Anticommuting sets for ten Majorana fermions with ten couplings

The γᵢ are Hermitian, with γᵢγⱼ + γⱼγᵢ = 2δᵢⱼ, and act on 32 states, of both fermion parities. A string is a Hermitian product such as iγ₁γ₂, and squares to 1. Enclose the lowest eigenvalue E₀ of
  (a) H = iγ₂γ₅ − γ₁γ₂γ₈γ₉ − γ₁γ₂γ₉γ₁₀ + γ₁γ₄γ₆γ₇ + γ₁γ₄γ₆γ₉ + γ₁γ₅γ₇γ₈ − γ₂γ₃γ₅γ₇ + γ₂γ₅γ₆γ₇ − γ₃γ₄γ₆γ₉ + γ₄γ₅γ₆γ₁₀
  (b) H = iγ₂γ₅ + γ₁γ₂γ₈γ₉ − γ₁γ₂γ₉γ₁₀ − γ₁γ₄γ₆γ₇ − 2γ₁γ₄γ₆γ₉ − 2γ₁γ₅γ₇γ₈ − γ₂γ₃γ₅γ₇ − γ₂γ₅γ₆γ₇ − 2γ₃γ₄γ₆γ₉ − 2γ₄γ₅γ₆γ₁₀

Bounds are rounded outwards (lower ones down, upper ones up). Percentages come from the rounded numbers as printed.

(a) Giving each term its own lowest eigenvalue, E₀ ≥ −10. These terms anticommute:
  iγ₂γ₅ with γ₁γ₂γ₈γ₉, γ₁γ₂γ₉γ₁₀, γ₁γ₅γ₇γ₈, γ₄γ₅γ₆γ₁₀
  γ₁γ₂γ₈γ₉ with γ₁γ₂γ₉γ₁₀, γ₁γ₄γ₆γ₇, γ₂γ₃γ₅γ₇, γ₂γ₅γ₆γ₇, γ₃γ₄γ₆γ₉
  γ₁γ₂γ₉γ₁₀ with γ₁γ₄γ₆γ₇, γ₁γ₅γ₇γ₈, γ₂γ₃γ₅γ₇, γ₂γ₅γ₆γ₇, γ₃γ₄γ₆γ₉, γ₄γ₅γ₆γ₁₀
  γ₁γ₄γ₆γ₇ with γ₁γ₄γ₆γ₉, γ₂γ₃γ₅γ₇
  γ₁γ₄γ₆γ₉ with γ₁γ₅γ₇γ₈, γ₂γ₅γ₆γ₇, γ₃γ₄γ₆γ₉
  γ₁γ₅γ₇γ₈ with γ₄γ₅γ₆γ₁₀
  γ₂γ₃γ₅γ₇ with γ₂γ₅γ₆γ₇, γ₃γ₄γ₆γ₉, γ₄γ₅γ₆γ₁₀
  γ₂γ₅γ₆γ₇ with γ₃γ₄γ₆γ₉
A sum Σ aP of mutually anticommuting strings squares to Σ a², so it is at least −√(Σ a²). Splitting the terms into such groups,
  iγ₂γ₅ + γ₁γ₅γ₇γ₈ + γ₄γ₅γ₆γ₁₀ ≥ −√(1 + 1 + 1) = −√3
  −γ₂γ₃γ₅γ₇ + γ₂γ₅γ₆γ₇ − γ₃γ₄γ₆γ₉ − γ₁γ₂γ₈γ₉ − γ₁γ₂γ₉γ₁₀ ≥ −√(1 + 1 + 1 + 1 + 1) = −√5
  γ₁γ₄γ₆γ₇ + γ₁γ₄γ₆γ₉ ≥ −√(1 + 1) = −√2
and E₀ ≥ −√2 − √3 − √5 ≥ −5.3824.

Putting a = ⟨P⟩ gives Σ⟨P⟩² ≤ 1 on any such set. These inequalities can be added with weights, even where the sets overlap. The weighted sets
  4 × {γ₁γ₄γ₆γ₇, γ₁γ₄γ₆γ₉}
  5 × {iγ₂γ₅, γ₁γ₂γ₉γ₁₀, γ₁γ₅γ₇γ₈, γ₄γ₅γ₆γ₁₀}
  6 × {γ₁γ₂γ₈γ₉, γ₁γ₂γ₉γ₁₀, γ₂γ₃γ₅γ₇, γ₂γ₅γ₆γ₇, γ₃γ₄γ₆γ₉}
add up to 5⟨iγ₂γ₅⟩² + 6⟨γ₁γ₂γ₈γ₉⟩² + 11⟨γ₁γ₂γ₉γ₁₀⟩² + 4⟨γ₁γ₄γ₆γ₇⟩² + 4⟨γ₁γ₄γ₆γ₉⟩² + 5⟨γ₁γ₅γ₇γ₈⟩² + 6⟨γ₂γ₃γ₅γ₇⟩² + 6⟨γ₂γ₅γ₆γ₇⟩² + 6⟨γ₃γ₄γ₆γ₉⟩² + 5⟨γ₄γ₅γ₆γ₁₀⟩² ≤ 15. By Cauchy–Schwarz, with each squared coupling divided by its coefficient in that sum,
  ⟨H⟩² ≤ 15·(1/5 + 1/6 + 1/11 + 1/4 + 1/4 + 1/5 + 1/6 + 1/6 + 1/6 + 1/5) = 613/22,
so E₀ ≥ −5.2787.

For an upper bound, start from the uniform mixture with γ₁γ₄γ₆γ₇ = γ₁γ₅γ₇γ₈ = −1, γ₃γ₄γ₆γ₉ = 1. With c = cos θ and s = sin θ, U = exp(iθG/2) has U†PU = cP + i·sPG if P anticommutes with G. Apply U in turn for
  G = γ₁γ₂γ₇γ₈, c₁ = 21/29, s₁ = 20/29
  G = iγ₂γ₃γ₄γ₅γ₇γ₉, c₂ = 21/29, s₂ = −20/29
  G = iγ₁γ₄γ₆γ₇γ₈γ₁₀, c₃ = 21/29, s₃ = −20/29
  G = iγ₂γ₅γ₇γ₈γ₉γ₁₀, c₄ = 24/25, s₄ = −7/25
Only products of the fixed strings have nonzero means in the starting state, so ⟨iγ₂γ₅⟩ = −s₁ = −20/29, ⟨γ₁γ₂γ₈γ₉⟩ = c₁s₃s₄ = 588/4205, ⟨γ₁γ₂γ₉γ₁₀⟩ = −c₁c₃s₄ = 3087/21025, ⟨γ₁γ₄γ₆γ₇⟩ = −c₄ = −24/25, ⟨γ₁γ₄γ₆γ₉⟩ = ⟨γ₂γ₃γ₅γ₇⟩ = 0, ⟨γ₁γ₅γ₇γ₈⟩ = −c₁c₃c₄ = −10584/21025, ⟨γ₂γ₅γ₆γ₇⟩ = s₂c₄ = −96/145, ⟨γ₃γ₄γ₆γ₉⟩ = c₂c₄ = 504/725, ⟨γ₄γ₅γ₆γ₁₀⟩ = c₁s₃ = −420/841. This gives ⟨H⟩ = −20/29 − 588/4205 − 3087/21025 − 24/25 − 10584/21025 − 96/145 − 504/725 − 420/841 ≤ −4.2963.

Hence −5.2787 ≤ E₀ ≤ −4.2963, a gap of 23% of the trial energy's depth below the spectrum's mean (at 0). Numerically (uncertified) E₀ ≈ −5.2506, so the upper bound has 97% of the slack. In the numerical ground state the sets have Σ⟨P⟩² ≈ 0.98, 1.00, 1.00. Equality in the bound would need, among other things, ⟨γ₁γ₅γ₇γ₈⟩ ≈ −0.57, ⟨γ₁γ₄γ₆γ₉⟩ ≈ −0.71 and ⟨γ₁γ₂γ₈γ₉⟩ ≈ 0.47, where that state has −0.48, −0.69 and 0.45.

(b) Term by term, E₀ ≥ −14. Grouping the terms,
  iγ₂γ₅ − 2γ₁γ₅γ₇γ₈ − 2γ₄γ₅γ₆γ₁₀ − γ₁γ₂γ₉γ₁₀ ≥ −√(1 + 4 + 4 + 1) = −√10
  −γ₂γ₃γ₅γ₇ − γ₁γ₄γ₆γ₇ + γ₁γ₂γ₈γ₉ ≥ −√(1 + 1 + 1) = −√3
  −γ₂γ₅γ₆γ₇ − 2γ₁γ₄γ₆γ₉ − 2γ₃γ₄γ₆γ₉ ≥ −√(1 + 4 + 4) = −3
and E₀ ≥ −3 − √3 − √10 ≥ −7.8944.

The weighted sets
  3 × {γ₁γ₄γ₆γ₇, γ₁γ₄γ₆γ₉}
  2 × {γ₁γ₄γ₆γ₉, γ₂γ₅γ₆γ₇, γ₃γ₄γ₆γ₉}
  6 × {iγ₂γ₅, γ₁γ₂γ₉γ₁₀, γ₁γ₅γ₇γ₈, γ₄γ₅γ₆γ₁₀}
  4 × {γ₁γ₂γ₈γ₉, γ₁γ₂γ₉γ₁₀, γ₂γ₃γ₅γ₇, γ₂γ₅γ₆γ₇, γ₃γ₄γ₆γ₉}
add up to 6⟨iγ₂γ₅⟩² + 4⟨γ₁γ₂γ₈γ₉⟩² + 10⟨γ₁γ₂γ₉γ₁₀⟩² + 3⟨γ₁γ₄γ₆γ₇⟩² + 5⟨γ₁γ₄γ₆γ₉⟩² + 6⟨γ₁γ₅γ₇γ₈⟩² + 4⟨γ₂γ₃γ₅γ₇⟩² + 6⟨γ₂γ₅γ₆γ₇⟩² + 6⟨γ₃γ₄γ₆γ₉⟩² + 6⟨γ₄γ₅γ₆γ₁₀⟩² ≤ 15. By Cauchy–Schwarz,
  ⟨H⟩² ≤ 15·(1/6 + 1/4 + 1/10 + 1/3 + 4/5 + 4/6 + 1/4 + 1/6 + 4/6 + 4/6) = 61,
so E₀ ≥ −√61 ≥ −7.8103.

For an upper bound, start from the uniform mixture with γ₁γ₄γ₆γ₇ = γ₃γ₄γ₆γ₉ = γ₄γ₅γ₆γ₁₀ = 1. Apply U in turn for
  G = iγ₁γ₄γ₆γ₇γ₈γ₁₀, c₁ = 21/29, s₁ = 20/29
  G = iγ₁γ₃, c₂ = 12/13, s₂ = −5/13
  G = iγ₂γ₃γ₄γ₅γ₇γ₉, c₃ = 15/17, s₃ = 8/17
  G = γ₂γ₄γ₆γ₁₀, c₄ = 15/17, s₄ = 8/17
Then ⟨iγ₂γ₅⟩ = −c₁s₄ = −168/493, ⟨γ₁γ₂γ₈γ₉⟩ = ⟨γ₁γ₂γ₉γ₁₀⟩ = ⟨γ₂γ₃γ₅γ₇⟩ = 0, ⟨γ₁γ₄γ₆γ₇⟩ = c₂ = 12/13, ⟨γ₁γ₄γ₆γ₉⟩ = −s₂ = 5/13, ⟨γ₁γ₅γ₇γ₈⟩ = s₁c₂ = 240/377, ⟨γ₂γ₅γ₆γ₇⟩ = c₂s₃ = 96/221, ⟨γ₃γ₄γ₆γ₉⟩ = c₂c₃ = 180/221, ⟨γ₄γ₅γ₆γ₁₀⟩ = c₁c₄ = 315/493. This gives ⟨H⟩ = −168/493 − 12/13 − 2·(5/13) − 2·(240/377) − 96/221 − 2·(180/221) − 2·(315/493) ≤ −6.6475.

Hence −7.8103 ≤ E₀ ≤ −6.6475, a gap of 17% of the trial energy's depth below the spectrum's mean (at 0). Numerically E₀ ≈ −7.6676, so the upper bound has 88% of the slack. In the ground state the sets have Σ⟨P⟩² ≈ 0.96, 0.96, 1.00, 1.00. Equality in the bound would need, among other things, ⟨γ₁γ₄γ₆γ₉⟩ ≈ 0.77, ⟨γ₁γ₅γ₇γ₈⟩ ≈ 0.64 and ⟨γ₂γ₃γ₅γ₇⟩ ≈ 0.48, where that state has 0.66, 0.54 and 0.36.